Moment bounds for a dimer of face-sharing t₂g ions with six electrons

The cluster has six orbitals and six electrons, with model parameters in eV:
- ion A: orbitals a, e and e′ at ε = 0; U = 2.5, J = 0.5
- ion B: orbitals a, e and e′ at ε = −2; U = 2.5, J = 0.5
Each atom has Σ εᵢnᵢ + U Σ nᵢ↑nᵢ↓, plus Kanamori's (U − 5J/2)nᵢnⱼ − 2J Sᵢ·Sⱼ + J(c†ᵢ↑c†ᵢ↓cⱼ↓cⱼ↑ + h.c.) for each pair of its orbitals. The hopping −t Σσ (c†ᵢσ cⱼσ + h.c.) has t = 0.8 for A(a)–B(a); t = −0.2 for A(e)–B(e) and A(e′)–B(e′).

E(S) is this finite model's lowest energy with total spin S. Do high-degree operators on single atoms or bilinears between atoms give the better lower bound?

Bounds are rounded outwards (lower ones down, upper ones up, after a tiny safety margin that can shift even round values). Gaps and percentages come from the printed numbers, and those marked ≤ are rounded up.

Writing n(s) for n electrons with spin s, the interacting atoms have these lowest energies at and near their fillings:
- A: 2(0) at 2; 2(1) at 1; 3(1/2) at 4.5; 3(3/2) at 3; 4(0) at 9.5; 4(1) at 8.5
- B: 2(0) at −2; 2(1) at −3; 3(1/2) at −1.5; 3(3/2) at −3; 4(0) at 1.5; 4(1) at 0.5

Without hopping, a lowest state has 3(3/2) on A and 3(3/2) on B, at 3 − 3. With it, numerical eigenvectors give E(0) ≤ −0.6889, E(1) ≤ −0.6108, E(2) ≤ −0.4400 and E(3) ≤ 0.0001. For certified lower bounds we minimize ⟨H⟩ over symmetric moments that make ⟨X†Y⟩ positive semidefinite for X and Y in one list for the whole cluster, in a state annihilated by Σnᵢ − 6, by the total Sᶻ − S and S⁺, and by operators that lead to an impossible sector. The list always has 1, c, c† and the bilinears within each atom.

One route adds the bilinears between atoms, which gives the D, Q and G conditions. The other makes each interacting atom's density matrix positive, and adds the spin-½ parts of its cubic operators c†cc and quintic ones c†c†ccc, with adjoints, in which just one orbital, a hopping one, appears an odd number of times. For example, with A's orbitals numbered in order, the commutator of c₁↑ with that atom's energy is 2.5n₁↓c₁↑ + n₂↑c₁↑ + 1.5n₂↓c₁↑ − 0.5S⁻₂c₁↓ + 0.5c†₁↓c₂↓c₂↑ + n₃↑c₁↑ + 1.5n₃↓c₁↑ − 0.5S⁻₃c₁↓ + 0.5c†₁↓c₃↓c₃↑. Spin dressing adds Sᶻc↑ + S⁻c↓, with an ion's spin and another atom's hopping electron.

constraints | moments for each S | seconds | E(0) ≥ | E(1) ≥ | E(2) ≥ | gap/|E(0)|
atomic density matrices | 87, 176, 176 | 0.5 | −2.401 | −1.915 | −1.040 | 249%
those + cubic | 183, 368, 368 | 1.4 | −0.7287 | −0.6559 | −0.4527 | 5.8%
those + cubic + quintic | 1183, 2368, 2368 | 38 | −0.6906 | −0.6329 | −0.4490 | 0.25%
DQG | 71, 156, 156 | 0.4 | −0.7710 | −0.6595 | −0.4401 | 12%
DQG + atomic density matrices | 109, 232, 232 | 0.7 | −0.7708 | −0.6595 | −0.4401 | 12%
both routes | 1183, 2380, 2380 | 32 | −0.6906 | −0.6265 | −0.4401 | 0.25%
both + spin dressing | 1271, 2592, 2592 | 46 | −0.6902 | −0.6163 | −0.4401 | 0.19%

For the singlet, which hopping takes down to −0.689 eV, DQG leaves 48 times the gap that the atomic route does. The trial states put the triplet 78.1 meV above the singlet, and the table proves at least 72.6 meV. These are some uncertified optimal moments for S = 0, each rounded on its own, where a hop is Σσ (c†c + h.c.).

mean of | first row | with cubic | DQG | last row | trial state, symmetrized
electrons in A(a) | 1.000 | 0.849 | 0.840 | 0.847 | 0.847
electrons in A(e) | 1.000 | 0.973 | 0.971 | 0.980 | 0.980
electrons in B(a) | 1.000 | 1.151 | 1.160 | 1.153 | 1.153
electrons in B(e) | 1.000 | 1.027 | 1.029 | 1.020 | 1.020
spin squared on A | 3.750 | 3.229 | 3.205 | 3.276 | 3.277
spin squared on B | 3.750 | 3.229 | 3.205 | 3.276 | 3.277
hop A(a)–B(a) | 2.000 | 1.279 | 1.304 | 1.277 | 1.277
hop A(e)–B(e) | −2.000 | −0.614 | −0.572 | −0.482 | −0.476
spin product of A and B | −3.750 | −3.229 | −3.205 | −3.276 | −3.277

Scaling every hopping changes the comparison as follows.

S | factor | E(S) ≤ | with cubic | gap | DQG | gap
0 | 0.25 | −0.0501 | −0.0532 | 6.2% | −0.0645 | 29%
0 | 0.5 | −0.1928 | −0.2049 | 6.3% | −0.2330 | 21%
0 | 2 | −2.1973 | −2.2713 | 3.4% | −2.300 | 4.7%
0 | 4 | −6.1807 | −6.2351 | 0.88% | −6.2549 | 1.2%
1 | 0.25 | −0.0421 | −0.0453 | 7.6% | −0.0508 | 21%
1 | 0.5 | −0.1649 | −0.1786 | 8.3% | −0.1896 | 15%
1 | 2 | −1.9830 | −2.0713 | 4.5% | −2.0405 | 2.9%
1 | 4 | −5.4434 | −5.597 | 2.8% | −5.4897 | 0.85%
2 | 0.25 | −0.025683 | −0.02609 | 1.6% | −0.025684 | ≤0.01%
2 | 0.5 | −0.10515 | −0.1080 | 2.7% | −0.10516 | ≤0.01%
2 | 2 | −1.61637 | −1.6344 | 1.1% | −1.61638 | ≤0.01%
2 | 4 | −4.53828 | −4.5523 | 0.31% | −4.53829 | ≤0.01%